Interstitial ordering on the pyrochlore lattice, with V₁, V₂, V₃′ and Y

The infinite pyrochlore lattice has sites (0,0,0), (1,1,0), (1,0,1), (0,1,1), repeated with periods (2,2,0), (2,0,2) and (0,2,2), with metric R² = x² + y² + z². Each site has an occupation n = 0 or 1, and H = Σ V nᵢnⱼ + Σ Y nᵢnⱼnₖnₗ, counting each pair once, with couplings labelled by symmetry class. The particles model guest atoms in the octahedral sites of a spinel framework, ignoring any lower symmetry of the host. Y acts on every image of the regular tetrahedron (0,0,0), (1,1,0), (1,0,1), (0,1,1) (1/2 per site).

class | R² | example | pairs per site
1 | 2 | (0,0,0) to (1,1,0) | 3
2 | 6 | (0,0,0) to (2,−1,1) | 6
3′ | 8 | (0,0,0) to (2,2,0), a site at its midpoint | 3

Bound the least energy per site E₀ at each filling θ from 0 to 1, for (V₁, V₂, V₃′, Y) = (3, 2, −1, 1), (6, −1, 1, −2) and (−12, 2, 4, 5).

With spatial averages θ = ⟨n⟩, P = ⟨nᵢnⱼ⟩ and U = ⟨nᵢnⱼnₖnₗ⟩, the energy per site is E = 3V₁P₁ + 6V₂P₂ + 3V₃′P₃′ + (1/2)YU. An inequality that holds in every state of a small cluster can be averaged over all the cluster's symmetry images. That makes it a linear constraint on these moments in any configuration, periodic or not. Below, a, b, c, … are the values on a cluster's sites, in order, and brackets give the classes of their pairs. Coexisting domains of two structures attain the chord between their points (θ, E). Kanamori's method proves a chord to be E₀ by writing E minus the chord as a sum of nonnegative terms.

For (3, 2, −1, 1), E = 9P₁ + 12P₂ − 3P₃′ + (1/2)U. A search of periodic cells suggests these structures, with moments (θ, P₁, P₂, P₃′, U):
I: the empty lattice; (0, 0, 0, 0, 0); E = 0
II: particles only where x − y + z ≡ 2 mod 4 (4-site cell); (1/4, 0, 0, 1/4, 0); E = −3/4
III: particles only where x ≡ 0 mod 2 (4-site cell); (1/2, 1/6, 1/6, 1/2, 0); E = 2
IV: vacancies only where x + y + z ≡ 0 mod 4 (4-site cell); (3/4, 1/2, 1/2, 3/4, 0); E = 33/4
V: the full lattice; (1, 1, 1, 1, 1); E = 37/2

On the pair a (0,0,0), b (2,2,0) [in class 3′], L₁ = ⟨b(1−a)⟩ = θ − P₃′ ≥ 0.
Chord I–II is exact, as E + 3θ = 3L₁ + 9P₁ + 12P₂ + (1/2)U ≥ 0.
On the tetrahedron a (−1,−1,0), b (0,0,0), c (1,0,1), d (0,1,1) [ab, bc, bd, cd in class 1; ac, ad in 2], the integer N = a+b+c+d has ⟨N⟩ = 4θ and ⟨N²⟩ = 4θ + 8P₁ + 4P₂, so (N−1)(N−2) ≥ 0 gives L₂ = 1 − 4θ + 4P₁ + 2P₂ ≥ 0.
On a (3,0,−1), b (0,0,0), c (1,1,0), d (2,2,0), e (2,−1,1), add these lines, whose means follow the arrows:
  −2(a + c + e) → −6θ
  bc + cd → 2P₁
  2(ac + ad + ae + be + ce) → 10P₂
  −2bd → −2P₃′
Over 2⁵ states the least sum is −2, so L₃ = 1 − 3θ + P₁ + 5P₂ − P₃′ ≥ 0.
Chord II–III is exact, as E − (11θ − 7/2) = (4/3)L₁ + (11/6)L₂ + (5/3)L₃ + (1/2)U ≥ 0.
On the sites of L₂, N = a+b+c+d has ⟨N⟩ = 4θ and ⟨N²⟩ = 4θ + 8P₁ + 4P₂, so (N−2)(N−3) ≥ 0 gives L₄ = 3 − 8θ + 4P₁ + 2P₂ ≥ 0.
On the sites of L₃, add:
  −(b + d) − 4(a + c + e) → −14θ
  bc + cd → 2P₁
  2(ac + ad + ae + be + ce) → 10P₂
  −2bd → −2P₃′
Over 2⁵ states the least sum is −6, so L₅ = 3 − 7θ + P₁ + 5P₂ − P₃′ ≥ 0.
Chord III–IV is exact, as E − (25θ − 21/2) = (4/3)L₁ + (11/6)L₄ + (5/3)L₅ + (1/2)U ≥ 0.
On (0,0,0), (2,−1,1) [in class 2], L₆ = ⟨(1−a)(1−b)⟩ = 1 − 2θ + P₂ ≥ 0.
On (0,0,0), (1,1,0) [in class 1], L₇ = ⟨(1−a)(1−b)⟩ = 1 − 2θ + P₁ ≥ 0.
On the regular tetrahedron a (0,0,0), b (1,1,0), c (1,0,1), d (0,1,1), add:
  a + b + c + d → 4θ
  −(ab + ac + ad + bc + bd + cd) → −6P₁
  2abcd → 2U
Over 2⁴ states the least sum is 0, so L₈ = 2θ − 3P₁ + U ≥ 0.
Chord IV–V is exact, as E − (41θ − 45/2) = 3L₁ + 12L₆ + (21/2)L₇ + (1/2)L₈ ≥ 0.

So at chemical potential μ the ground state has θ = 1/4 for −3 < μ < 11, θ = 1/2 for 11 < μ < 25 and θ = 3/4 for 25 < μ < 41. A linear program at fixed θ also bounds E₀, starting from the range that the one-site moment leaves each term alone (Fréchet's inequalities). The table gives its bound at the θ of II, III and IV as larger clusters are admitted, and the worst gap there, relative to the 81/32 by which III beats a random arrangement with the same θ, which has E = 145/32.

θ | 1/4 | 1/2 | 3/4 | gap
each term alone (Fréchet) | −3/4 | −3/2 | 33/4 | 138%
plus L on ≤ 4 sites | −3/4 | 3/4 | 33/4 | 49%
plus L on ≤ 5 sites | −3/4 | 2 | 33/4 | 0

For (6, −1, 1, −2), E = 18P₁ − 6P₂ + 3P₃′ − U. The candidates are:
I: θ = 0, E = 0
VI: particles only at (0,0,0), (2,3,1), (3,1,2), (1,2,3), with periods (4,0,0), (0,4,0), (0,0,4) (16-site cell); (1/4, 0, 1/8, 0, 0); E = −3/4
VII: particles only where 2x + y ≡ 0, 1 mod 4 (8-site cell); (1/2, 1/6, 1/3, 1/6, 0); E = 3/2
VIII: vacancies only at (0,0,0), (3,2,1), (1,3,2), (2,1,3), with periods (4,0,0), (0,4,0), (0,0,4) (16-site cell); (3/4, 1/2, 5/8, 1/2, 0); E = 27/4
V: θ = 1, E = 14

On the sites of L₈, add:
  ab + ac + ad + bc + bd + cd → 6P₁
  −6abcd → −6U
Over 2⁴ states the least sum is 0, so L₉ = P₁ − U ≥ 0.
On a (1,2,−1), b (0,0,0), c (1,1,0), d (2,2,0), e (3,3,0), f (1,0,1), g (0,1,1), k (3,2,1), l (2,3,1), m (1,−1,2), o (2,0,2), p (3,1,2), r (4,2,2), s (3,0,3), t (2,1,3), add:
  4(a + m + r) + c + d + f + k + o + p → 18θ
  2(bg + el + st) + cg + dl + fg + kl + ot + pt → 12P₁
  −(ck + cl + co + df + dg + dp + fp + ft + go + ko + kt + lp) − 2(ab + ae + ag + al + bm + er + gm + lr + ms + mt + rs + rt) → −36P₂
  bd + bo + ce + ep + fs + ks → 6P₃′
  bl + bt + eg + et + gs + ls − (bk + bp + cs + ds + ef + eo) → 0, in a further class 5, with R² = 14
Over 2¹⁵ states the least sum is 0, so L₁₀ = 3θ + 2P₁ − 6P₂ + P₃′ ≥ 0.
Chord I–VI is exact, as E + 3θ = L₉ + L₁₀ + 15P₁ + 2P₃′ ≥ 0.
On the sites of L₈, add:
  −(a + b + c + d) → −4θ
  ab + ac + ad + bc + bd + cd → 6P₁
  −3abcd → −3U
Over 2⁴ states the least sum is −1, so L₁₁ = 1 − 4θ + 6P₁ − 3U ≥ 0.
On a (2,1,−1), b (1,2,−1), c (0,0,0), d (1,1,0), e (2,2,0), f (2,−1,1), g (1,0,1), k (0,1,1), l (3,2,1), m (1,−1,2), o (2,0,2), p (3,1,2), r (0,2,2), add:
  5(d + g) + 4k + 2(a + f) + b + m − (l + p) − 2(c + e + o) → 12θ
  6dg + 3(el + op) + 2(bd + gm + lp) + be + mo − (ab + ae + de + dk + fm + fo + gk + go) − 2ck − 3(cd + cg) → 4P₁
  ep + lo − (ac + ag + al + bc + bk + cf + cm + df + do + eg + fp + km) − 2(ek + ko) − 4(dl + gp) − 6(dr + gr) → −34P₂
  4(ce + co + cr) + 3(bg + dm) + ak + bl + fk + mp → 22P₃′
  2(eo + er + or) − 3(dp + gl) → 0, in a further class 3, with R² = 8
  4(lr + pr) − (ao + ef + kl + kp) − 2(br + mr) → 0, in a further class 4, with R² = 10
  3(cl + cp) − (bo + em) − 2(bp + lm) → 0, in class 5
Over 2¹³ states the least sum is −2, so L₁₂ = 1 + 6θ + 2P₁ − 17P₂ + 11P₃′ ≥ 0.
On a (0,0,0), b (1,1,0), c (2,2,0), d (3,3,0), e (1,0,1), f (0,1,1), g (3,2,1), k (2,3,1), l (2,0,2), m (3,1,2), o (0,2,2), p (1,3,2), r (3,0,3), s (2,1,3), t (1,2,3), u (0,3,3), add:
  −4(b + c + e + f + g + k + l + m + o + p + s + t) − 6(a + d + r + u) → −72θ
  4(be + bf + cg + ck + ef + gk + lm + ls + ms + op + ot + pt) + 2(ab + ae + af + bc + cd + dg + dk + el + fo + gm + kp + lr + mr + ou + pu + rs + st + tu) → 84P₁
  −(bg + bk + bl + bo + ce + cf + cm + cp + em + eo + es + fl + fp + ft + gl + gp + gs + km + ko + kt + lt + mt + os + ps) → −24P₂
  4(ac + al + ao + bd + dm + dp + er + fu + gr + ku + rt + su) → 48P₃′
  −6(abef + cdgk + lmrs + optu) → −24U
Over 2¹⁶ states the least sum is −24, so L₁₃ = 2 − 6θ + 7P₁ − 2P₂ + 4P₃′ − 2U ≥ 0.
Chord VI–VII is not proved: E − (9θ − 255/82) = (21/41)L₁₀ + (207/82)L₁₁ + (6/41)L₁₂ + (9/41)L₁₃ + (575/82)U ≥ 0 falls 9/82 short, at moments (65/164, 4/41, 39/164, 7/164, 0) for which no structure was found.
On the regular tetrahedron a (0,0,0), b (1,1,0), c (1,0,1), d (0,1,1) [all pairs in class 1; abcd in U], L₁₄ = ⟨a(1−b)(1−c)(1−d) + (1−a)(1−c)(1−d) + (1−a)(1−b)(1−d) + (1−a)(1−b)(1−c)⟩ = 3 − 8θ + 6P₁ − U ≥ 0.
On the sites of L₁₂, add:
  6k + 4(d + g) + 3(a + f) − 2(l + p) − 4(c + e + o) → 4θ
  6dg + 3(el + op) + 2(bd + gm + lp) + be + mo − (ab + ae + de + dk + fm + fo + gk + go) − 2ck − 3(cd + cg) → 4P₁
  ep + lo − (ac + ag + al + bc + bk + cf + cm + df + do + eg + fp + km) − 2(ek + ko) − 4(dl + gp) − 6(dr + gr) → −34P₂
  4(ce + co + cr) + 3(bg + dm) + ak + bl + fk + mp → 22P₃′
  2(eo + er + or) − 3(dp + gl) → 0, in class 3
  4(lr + pr) − (ao + ef + kl + kp) − 2(br + mr) → 0, in class 4
  3(cl + cp) − (bo + em) − 2(bp + lm) → 0, in class 5
Over 2¹³ states the least sum is −6, so L₁₅ = 3 + 2θ + 2P₁ − 17P₂ + 11P₃′ ≥ 0.
On the sites of L₁₃, add:
  −6(b + c + e + f + g + k + l + m + o + p + s + t) − 10(a + d + r + u) → −112θ
  3(be + bf + cg + ck + ef + gk + lm + ls + ms + op + ot + pt) + 2(bc + el + fo + gm + kp + st) + ab + ae + af + cd + dg + dk + lr + mr + ou + pu + rs + tu → 60P₁
  −(bg + bk + bl + bo + ce + cf + cm + cp + em + eo + es + fl + fp + ft + gl + gp + gs + km + ko + kt + lt + mt + os + ps) → −24P₂
  4(ac + al + ao + bd + dm + dp + er + fu + gr + ku + rt + su) → 48P₃′
  abef + cdgk + lmrs + optu → 4U
Over 2¹⁶ states the least sum is −48, so L₁₆ = 12 − 28θ + 15P₁ − 6P₂ + 12P₃′ + U ≥ 0.
Chord VII–VIII is not proved: E − (21θ − 747/82) = (21/41)L₁₀ + (213/82)L₁₄ + (6/41)L₁₅ + (3/41)L₁₆ + (125/82)U ≥ 0 falls 9/82 short, at moments (99/164, 25/82, 73/164, 1/4, 0) for which no structure was found.
On the sites of L₁, L₁₇ = ⟨(1−a)(1−b)⟩ = 1 − 2θ + P₃′ ≥ 0.
Chord VIII–V is exact, as E − (29θ − 15) = 10L₇ + L₁₀ + L₁₄ + 2L₁₇ ≥ 0.
At θ = 1/2 the linear program's bound, with Fréchet's inequalities always kept, drops from 31/22 to 25/22 without L₁₀. No other single L matters there.

For (−12, 2, 4, 5), E = −36P₁ + 12P₂ + 12P₃′ + (5/2)U. The candidates are:
I: θ = 0, E = 0
IX: particles only at (0,0,0), (3,3,0), (3,0,3), (0,3,3), with periods (4,0,0), (0,4,0), (0,0,4) (16-site cell); (1/4, 1/8, 0, 0, 1/8); E = −67/16
X: particles only where y ≡ 0, 1 mod 4 (8-site cell); (1/2, 1/3, 1/6, 1/6, 1/4); E = −59/8
XI: vacancies only at (0,0,0), (3,3,0), (3,0,3), (0,3,3), with periods (4,0,0), (0,4,0), (0,0,4) (16-site cell); (3/4, 5/8, 1/2, 1/2, 3/8); E = −153/16
V: θ = 1, E = −19/2

On (0,0,0), (1,1,0), (2,2,0) [ab, bc in 1; ac in 3′], (a−b+c)(a−b+c−1) ≥ 0 gives L₁₈ = θ − 2P₁ + P₃′ ≥ 0.
On a (2,1,−1), b (1,2,−1), c (0,0,0), d (1,1,0), e (2,2,0), f (1,0,1), g (0,1,1), add:
  8d → 8θ
  −3(ad + bd + cd + de + df + dg) → −18P₁
  ac + af + bc + bg + ef + eg → 6P₂
  ag + bf + ce → 3P₃′
  abde + cdfg → 2U
Over 2⁷ states the least sum is 0, so L₁₉ = 8θ − 18P₁ + 6P₂ + 3P₃′ + 2U ≥ 0.
Chord I–IX is exact, as E + (67/4)θ = (27/4)L₁₈ + (5/4)L₁₉ + (9/2)P₂ + (3/2)P₃′ ≥ 0.
On (−1,−1,0), (0,0,0), (1,0,1) [ab, bc in 1; ac in 2], (a−b+c)(a−b+c−1) ≥ 0 gives L₂₀ = θ − 2P₁ + P₂ ≥ 0.
On a (2,1,−1), b (1,2,−1), c (0,0,0), d (1,1,0), e (2,2,0), f (2,−1,1), g (1,0,1), k (0,1,1), l (1,−1,2), m (2,0,2), add:
  9(d + g) − (a + b + e + f + l + m) − 2(c + k) → 8θ
  2ck + ab + ae + be + fl + fm + lm − 4(ad + bd + cd + cg + de + dg + dk + fg + gk + gl + gm) → −36P₁
  2(ac + bc + bk + cf + cl + ek + kl + km) + ag + df + dm + eg → 20P₂
  2(ak + ce + cm + fk) + bg + dl → 10P₃′
  2cdgk + abde + fglm → 4U
Over 2¹⁰ states the least sum is −2, so L₂₁ = 1 + 4θ − 18P₁ + 10P₂ + 5P₃′ + 2U ≥ 0.
Chord IX–X is exact, as E − (−(51/4)θ − 1) = (25/4)L₁₈ + (1/4)L₁₉ + (1/2)L₂₀ + L₂₁ ≥ 0.
On a (2,1,−1), b (1,2,−1), c (0,0,0), d (1,1,0), e (2,2,0), f (1,0,1), g (0,1,1) [ab, ad, ae, bd, be, cd, cf, cg, de, df, dg, fg in 1; ac, af, bc, bg, ef, eg in 2; ag, bf, ce in 3′], N = a+b+c−2d+e+f+g has ⟨N⟩ = 4θ and ⟨N²⟩ = 10θ − 12P₁ + 12P₂ + 6P₃′, so (N−2)(N−3) ≥ 0 gives L₂₂ = 3 − 5θ − 6P₁ + 6P₂ + 3P₃′ ≥ 0.
On the sites of L₁₃, add:
  2(b + c + e + f + g + k + l + m + o + p + s + t) − 4(a + d + r + u) → 8θ
  −4(ab + ae + af + be + bf + cd + cg + ck + dg + dk + ef + gk + lm + lr + ls + mr + ms + op + ot + ou + pt + pu + rs + tu) − 12(bc + el + fo + gm + kp + st) → −168P₁
  3(bg + bk + bl + bo + ce + cf + cm + cp + em + eo + es + fl + fp + ft + gl + gp + gs + km + ko + kt + lt + mt + os + ps) → 72P₂
  6(ac + al + ao + bd + dm + dp + er + fu + gr + ku + rt + su) → 72P₃′
  4(abef + cdgk + lmrs + optu) → 16U
Over 2¹⁶ states the least sum is −24, so L₂₃ = 3 + θ − 21P₁ + 9P₂ + 9P₃′ + 2U ≥ 0.
On a cluster of 16 sites, optimized weights (not listed), checked on all 2¹⁶ states, give L₂₄ = 21 − 17θ − 77P₁ + 42P₂ + 35P₃′ + 4U ≥ 0.
Chord X–XI is not proved: E − (−(35/4)θ − 46/15) = (79/20)L₁₈ + (163/180)L₁₉ + (8/45)L₂₂ + (13/90)L₂₃ + (1/10)L₂₄ ≥ 0 falls 1/15 short, at moments (19/30, 7/15, 31/90, 3/10, 11/60) for which no structure was found.
Chord XI–V is exact, as E − ((1/4)θ − 39/4) = (39/4)L₆ + (5/2)L₈ + 12L₁₈ + (9/4)L₂₀ ≥ 0.
So θ = 1/4 for −67/4 < μ < −51/4. This leaves out the structures next to an unproved chord. At θ = 1/2 the linear program's bound drops from −59/8 to −18613/2340 without L₁₈ and −179/24 without L₁₉. No other single L matters there.

The searches whose results were kept took 8 s.